The mean radius and inner probability of a quark pair in the Cornell potential, for l = 1

One particle moves in the 3D continuum with H = −½∇² + V, where V = −3/(2r) + r. Its lowest state with angular momentum l = 1 is ψ, with energy E₀. Enclose the mean radius ⟨r⟩ and the inner probability P that r < 2, using trial functions that are r exp(−κr) times a polynomial of n terms. Bounds are rounded outwards. Widths are taken from the printed bounds; other table entries, intermediate steps and diagnostics use unrounded values.

The bound τ is rounded up, except where it multiplies another number. The table's energies E are rounded up too.

As r is convex in 1/r, it lies above its tangent at r = 2, 4 − 4/r. So V ≥ 4 − 11/(2r), and the second l = 1 level is at least β = 4 − (11/2)²/18 = 167/72 ≈ 2.319.

Take the radial trial function φ = g = r exp(−3r/2). Averages over the density g²r² are [rᵏ] = (k + 4)!/(24×3ᵏ). Hφ = hg, with h = 3/(2r) − 9/8 + r. So E = [h] = 9/8 − 9/8 + 5/3 = 5/3 ≈ 1.6667, and [h²] = 27/16 − 81/32 + 273/64 − 15/4 + 10/3 = 577/192 ≈ 3.00521, which before rounding leaves the variance σ² ≈ 0.22743. By Temple and Eckart, φ's angle to ψ has tan θ ≤ τ = σ/(β − E) = 0.47690/0.65278 ≈ 0.7306.

A small angle alone does not bound an unbounded A. But expanding ⟨ψ|A|φ⟩ about either state shows that their means differ by at most τ(Δ + Δ_ψ), where Δ and Δ_ψ are the standard deviations of A in φ and ψ. For A = r, φ has ⟨A⟩ = 5/3 ≈ 1.667 and ⟨A²⟩ = 10/3, so Δ = 0.7454. The gap limits ψ's spread: Aψ's excited part has the energy ½⟨A′²⟩, so Δ_ψ² ≤ ⟨A′²⟩/(2(β − E)) ≤ 0.8752². So ⟨A⟩ ≤ 1.667 + 0.7306×(0.7454 + 0.8752) ≈ 2.86. From below, A ≥ 0 is enough (Weinhold): ⟨A⟩ ≥ ⟨ψ|A|φ⟩²/1.667 ≥ (1.667 − 0.7306×0.7454)²/(1.667(1 + τ²)) ≈ 0.4925.

In φ, P = 1 − 115 exp(−6) ≈ 0.7149 = sin²(1.008). A projector's angle changes by at most θ ≤ 0.6310, so P lies in [0.13, 1.00].

Each row takes the round κ with the least τ, in a range set by a numerical estimate of ⟨r⟩, with round coefficients up to n = 2 and Ritz vectors beyond, all evaluated in exact rationals. The times leave out the search:
n | κ | ms | E | σ | τ | ⟨r⟩ in φ | in ψ | P in φ | in ψ
1 | 3/2 | 0.2 | 1.66667 | 0.477 | 0.731 | 1.667 | [0.49, 2.86] | 0.7149 | [0.13, 1.00]
2 | 9/4 | 0.5 | 1.59331 | 0.203 | 0.280 | 1.464 | [1.07, 1.86] | 0.8294 | [0.586, 0.977]
3 | 8/3 | 0.9 | 1.58793 | 0.0728 | 0.0995 | 1.470 | [1.34, 1.61] | 0.8324 | [0.752, 0.900]
4 | 9/4 | 1 | 1.58676 | 0.0342 | 0.0467 | 1.462 | [1.40, 1.53] | 0.8374 | [0.801, 0.871]
6 | 3 | 2 | 1.58655 | 0.00383 | 0.00523 | 1.461 | [1.454, 1.468] | 0.8394 | [0.8355, 0.8433]
8 | 3 | 3 | 1.58655 | 0.000479 | 0.000654 | 1.4606 | [1.4599, 1.4616] | 0.83943 | [0.83894, 0.83991]
12 | 7/2 | 7 | 1.58655 | 9.06×10⁻⁶ | 1.24×10⁻⁵ | 1.460622 | [1.460608, 1.460639] | 0.839422 | [0.839413, 0.839432]

The last intervals are 0.0021% and 0.0023% of their middles wide. Finite differences (uncertified) give ⟨r⟩ = 1.461 and P = 0.8394, and the rest of the spectrum from 3.05, so β keeps 50% of the gap. The worked φ's true tan θ is 0.21, against 0.74. For ⟨r⟩, the true Δ_ψ is 0.546, against the last row's bound of 0.826.